Finite-size gap criteria for a qutrit chain with a matrix-product ground state

On an infinite chain with the states |0⟩, |1⟩, |2⟩, Ω has amplitudes ⋯A(s₁)A(s₂)⋯, where
A(0) = [[1,1], [1,−2]]
A(1) = [[1,1], [0,1]]
A(2) = [[2,−2], [−1,1]]
In H = Σhᵢ, each h projects 2 adjacent sites on the kernel of their density matrix in Ω. Bound the bulk gap Δ.

All bounds are rounded outwards (lower ones down, upper ones up). The percentage width comes from the printed bounds, as does the percentage after “at least”, which is rounded down.

The entries of A(s₁)A(s₂) give the 2-site states that occur in Ω:
(1,1): 2|00⟩ + |01⟩ + |02⟩ + 2|10⟩ + |11⟩ + |12⟩ + 2|21⟩ + 6|22⟩
(1,2): −|00⟩ + 2|01⟩ − |02⟩ − |10⟩ + 2|11⟩ − |12⟩ + 6|20⟩ − 6|22⟩
(2,1): −|00⟩ + |01⟩ + 4|02⟩ + |10⟩ − |12⟩ − |21⟩ − 3|22⟩
(2,2): 5|00⟩ − |01⟩ − 4|02⟩ − 2|10⟩ + |11⟩ + |12⟩ − 3|20⟩ + 3|22⟩
They span 4 of 9 dimensions. Products of length 2 span all 2×2 matrices and 3 sites have exactly 4 zero-energy states. So on any longer stretch those differ only by their end indices, and Ω is the infinite chain's only one. The range of h is the orthogonal complement, spanned by these vectors:
|00⟩ − |01⟩ + |10⟩ − |11⟩ + |20⟩ − |21⟩
|00⟩ − |01⟩ + |10⟩ − |11⟩ + 2|21⟩ − |22⟩
3|01⟩ − |10⟩ − 2|11⟩ + 3|12⟩ − |21⟩
|00⟩ + |01⟩ + |02⟩ − 3|10⟩ − 3|11⟩ − 3|12⟩ + |20⟩ + |21⟩ + |22⟩
|00⟩ − 4|01⟩ + 3|02⟩ − 3|10⟩ + 3|12⟩ + 2|20⟩ + |21⟩

H² is H plus anticommutators, and only those of overlapping terms can be negative. Projectors obey {h₁,h₂} ≥ −c(h₁ + h₂), where c² is the largest eigenvalue x < 1 of h₁h₂. Its distinct blocks with such an x above 0:
On the 27 states connected to |000⟩ h₁ and h₂ have ranks 15 and 15; x = 0.816
So c ≤ 0.904: H² ≥ (1 − 2c)H has coefficient −0.808 and fails.

Finite-size criteria. Let εₘ be the least nonzero level of m consecutive terms. Here ε₅ ≥ 0.1016, so for weights wⱼ the translates of (Σwⱼhⱼ)² sum to at least ε₅(Σwⱼ)²H/5, by Cauchy–Schwarz. That sum counts the products of terms n apart with weight qₙ = Σwⱼwⱼ₊ₙ. Compared with q₁H², it lacks only products of commuting terms, which are ≥ 0, and h² = h bounds its excess.
Knabe's flat weights: w = (1, 1, 1, 1, 1), q = (5, 4, 3, 2, 1), so 4H² + H ≥ (5²/5)·0.1016H, which is empty unless ε₅ > 1/5.
Gosset and Mozgunov's j(m + 1 − j): w = (5, 8, 9, 8, 5), q = (259, 224, 154, 80, 25), so 224H² + 35H ≥ (35²/5)·0.1016H, which is empty unless ε₅ > 1/7.

The transfer map E(X) = ΣA(s)XA(s)ᵀ is [[6,−2,−2,6], [−1,1,3,−3], [−1,3,1,−3], [2,−3,−3,6]] on X₁₁,X₁₂,X₂₁,X₂₂. From (x + 2)(x − 12)(x² − 4x + 2) = 0 its top eigenvalue is λ = 12, with left eigenvector L = [[1,−1], [−1,2]] and right R = [[15,−6], [−6,11]]. The next in modulus is 3.414, so the correlation length is 0.796.

One site has density matrix [[91,−23,−104], [−23,13,40], [−104,40,190]]/294. A single mode Σₓe^(ikx)(Oₓ − ⟨O⟩)Ω is orthogonal to Ω, so Δ is at most its energy f/S, where f and S are the Fourier sums over all x of ⟨O₀†HOₓ⟩ and of the connected Cₓ = ⟨O₀†Oₓ⟩. Cₓ and S come from unrounded values:
O | ⟨O⟩ | C₀, C₁, C₂ | f | k | S | Δ ≤
|0⟩⟨0| | 13/42 | 377/1764, 421/7056, 0.00541 | 0.106 + 0.0148 cos k | 0 | 0.347 | 0.349
|0⟩⟨1| | −23/294 | 0.0381, 73/19208, 0.00101 | 0.01967 + 0.003515 cos k | 0 | 0.04873 | 0.476
|0⟩⟨2| | −52/147 | 0.521, −0.0312, 0.0286 | 0.1954 − 0.03308 cos k | 0 | 0.5242 | 0.310
|1⟩⟨0| | −23/294 | 0.303, 73/19208, 0.00101 | 0.5397 + 0.006656 cos k | 0 | 0.3140 | 1.74
|1⟩⟨1| | 13/294 | 0.0423, 61/38416, 0.000336 | 0.0759 − 0.000398 cos k | 0 | 0.0464 | 1.63
|1⟩⟨2| | 20/147 | 0.628, 0.00232, −0.00209 | 1.163 − 0.003465 cos k | π/3 | 0.6329 | 1.84
|2⟩⟨0| | −52/147 | 0.184, −0.0312, 0.0286 | 0.10487 − 0.0055314 cos k | π | 0.30249 | 0.365
|2⟩⟨1| | 20/147 | 0.0257, 0.00232, −0.00209 | 0.01779 + 0.003752 cos k | π/2 | 0.02962 | 0.601
|2⟩⟨2| | 95/147 | 0.229, 0.0670, 0.00421 | 0.1374 + 0.04406 cos k | 0 | 0.3723 | 0.488
Optimizing a plane wave of one tensor B that replaces the A's on 1, 2, 3, 4, 5 sites (8, 24, 72, 216, 648 parameters, 3 s) gives Δ ≤ 0.1759, 0.1696, 0.1692, 0.1691, 0.1691 at k = 0, π, π, π, π.

The lower bounds from each length follow, but no length makes a finite-size criterion positive. A semidefinite program also finds a γ for which H² − γH splits into positive m-term pieces and positive distant products, so Δ ≥ γ.
m | largest matrix | εₘ ≥ | unknowns in the program | γ | seconds
2 | 27 | 0.0968 | 15 | fails (≈ −0.20) | 0.02
3 | 81 | 0.0980 | 276 | 0.151 | 0.2
4 | 243 | 0.1005 | 3003 | 0.1667 | 12
5 | 729 | 0.1016 | – | not run | 0.6

So 0.1667 ≤ Δ ≤ 0.1691, a width of 1.4% of the upper bound. The level ε₅ ≤ 0.1017, with <1, 1, 7, 49, 43% of its energy on successive terms, lies at least 38% below Δ: the ends put it inside the bulk gap.

Multiplying A(2) by t and rebuilding h gives these brackets, from γ on 3 terms and B on 4 sites:
t | correlation length | Δ
1/3 | 1.56 | 0 to 0.0837
1/2 | 1.36 | 0.0309 to 0.128
1 | 0.796 | 0.151 to 0.170
2 | 0.420 | 0.0976 to 0.0982
3 | 0.317 | 0.0908 to 0.0909
So t = 1 has a larger gap than t = 3, despite its longer correlation length.